The ground-state spin of Fe₁₀ as a 10-site fragment of the face-centred cubic lattice

All 10 sites are Fe³⁺ (s = 5/2). H = Σ J Sᵢ·Sⱼ over 15 bonds (model values, cm⁻¹):
J = 20 on 1–3, 1–4, 2–7, 2–8, 3–4, 3–5, 3–9, 4–6, 4–9, 5–6, 5–7, 6–8, 7–8, 7–10, 8–10
Without diagonalizing, which total spin from 0 to 25 has the least energy E(S)? M is the total Sᶻ.

Bounds are rounded outwards (lower ones down, upper ones up). Differences and the percentage come from the printed bounds.

Lieb–Mattis fails on the loop 1–3–4–1, with its 3 antiferromagnetic bonds. A best collinear state turns 3, 4, 7, 8 down and frustrates 3–4, 5–6, 7–8, for an energy −1875 + 2×375 = −1125 and |M| = 5.

S(A) sums the spins on the sites A, and a ⊗ b → c gives the sizes of two spins and of their sum. In a coupled state Sᵢ acts as gᵢS(A) (projection theorem), with g = 1 at first. Joining A to B adds the energy K times the product S(A)·S(B), where K = Σ J gᵢgⱼ over the bonds between them:
  Align S(1,2,9,10) to 10: g = 1/4.
  Align S(3,7) to 5: g = 1/2.
  Align S(4,8) to 5: g = 1/2.
  S(3,7) with S₅, 5 ⊗ 5/2 → 5/2: product (8.75 − 30 − 8.75)/2 = −15, K = 2×20×(1/2) = 20, energy −300; g scales by (30 − 15)/8.75 = 12/7 and −5/7.
  S(4,8) with S₆, 5 ⊗ 5/2 → 5/2: product (8.75 − 30 − 8.75)/2 = −15, K = 2×20×(1/2) = 20, energy −300; g scales by (30 − 15)/8.75 = 12/7 and −5/7.
  S(3,5,7) with S(4,6,8), 5/2 ⊗ 5/2 → 4: product (20 − 8.75 − 8.75)/2 = 1.25, K = 2×20×(6/7)×(6/7) + 20×(−5/7)×(−5/7) = 1940/49, energy 2425/49; g scales by 1/2 and 1/2.
  S(1,2,9,10) with S(3…8), 10 ⊗ 4 → 6: product (42 − 110 − 20)/2 = −44, K = 8×20×(1/4)×(3/7) = 120/7, energy −5280/7.
So min E ≤ −2×300 + 2425/49 − 5280/7 = −63935/49, with S = 6. A matrix-product state certifies E(4) ≤ −1447.6. Any sector with a lower bound above that is out.

Split H − 115M into solvable pieces, whose minima add up to a lower bound. M′ is a piece's own M:
  10 S₃·S₅ − 20M′ is least at 5/2 ⊗ 5/2 → 1: 10×(−7.75) − 20×1 = −97.5; likewise S₄·S₆, S₅·S₇ and S₆·S₈
  20 S₅·S₆ − 75M′ is least at 5/2 ⊗ 5/2 → 3: 20×(−2.75) − 75×3 = −280
  10 S₃·S(1,9) − 45M′ is least at 5/2 ⊗ 5 → 7/2: 10×(−11.5) − 45×(7/2) = −272.5; likewise S₄·S(1,9), S₇·S(2,10) and S₈·S(2,10)
  10 S₅·S(3,7) is least at 5/2 ⊗ 5 → 5/2: 10×(−15) = −150; likewise S₆·S(4,8)
  5 S(1,3,4)² − 25M′ is least at spin 3/2: 5×3.75 − 25×(3/2) = −18.75; likewise S(2,7,8)², S(3,4,9)² and S(7,8,10)²
Bonds in several pieces get their full J: 2×10 = 20 on 1–3, 3–4, 3–5 (and bonds equivalent by symmetry). The pieces' fields total 2×45 + 25 = 115 on 1, 2, 9, 10; 45 + 2×25 + 20 = 115 on 3, 4, 7, 8; 75 + 2×20 = 115 on 5, 6. Subtract the squares' s(s+1) terms, 525. The sum is −4×97.5 − 280 − 4×272.5 − 2×150 − 4×18.75 − 525 = −2660, so at M = S, E(S) ≥ −2660 + 115S. That reaches −1447.6 at S ≈ 10.54, and excludes S ≥ 11.

A moment bound minimizes ⟨H⟩ requiring only ⟨O†O⟩ ≥ 0 for spin polynomials O of a given degree (at degree 3, scalars and vectors on connected sites), and that S² acts as S(S+1) in the moments used. Optimality adds two facts about a sector's lowest state: ⟨[H, Sᵢ·Sⱼ×Sₖ]⟩ = 0, and ⟨[O, [H, O]]⟩ ≥ 0 for O = Σ c Sᵢ·Sⱼ. Certified bounds on E(S) (costs are for S = 4), with a dash where one wasn't run:
S | multiplets | degree 1 (11 moments, <0.1 s) ≥ | degree 2 (164, 0.1 s) ≥ | + optimality (164, 0.2 s) ≥ | + degree 3 (657, 0.8 s) ≥ | trial ≤
0 | 70,146 | −1673.3 | −1408.7 | – | – | –
1 | 204,050 | −1682.2 | −1419.5 | – | – | –
2 | 319,725 | −1698.4 | −1433.6 | – | – | –
3 | 407,925 | −1719.7 | −1449.2 | −1446.1 | −1434.8 | −1427.0
4 | 463,155 | −1744.7 | −1463.6 | −1460.6 | −1450.2 | −1447.6
5 | 484,155 | −1760.6 | −1464.4 | −1460.5 | −1447.6 | −1445.1
6 | 473,670 | −1754.5 | −1440.3 | – | – | −1420.9
7 | 437,590 | −1728.5 | −1397.6 | – | – | –
8 | 383,670 | −1684.3 | −1338.5 | – | – | –
9 | 320,166 | −1623.3 | −1263.9 | – | – | –
10 | 254,639 | −1546.4 | −1173.8 | – | – | –
The spins not listed are already excluded.

Degree 1 removes none; degree 2 removes S = 0, 1, 2 and 6 to 10; optimality removes S = 3; degree 3 removes none. E(4) is enclosed to 2.6 cm⁻¹ (0.18% of 1447.6). The bounds don't decide between S = 4 and 5. The trial energy for S = 5 is 2.5 cm⁻¹ above that for 4, and E(5) is enclosed to 2.5.

Uncertified mean ⟨Sᶻᵢ⟩ at M = S = 4 in the last relaxation (trial state in brackets): 2.08 (2.09) on {1,2,9,10}, −1.48 (−1.49) on {3,4,7,8}, 0.81 (0.81) on {5,6}. Over all sites they add up to M, apart from rounding.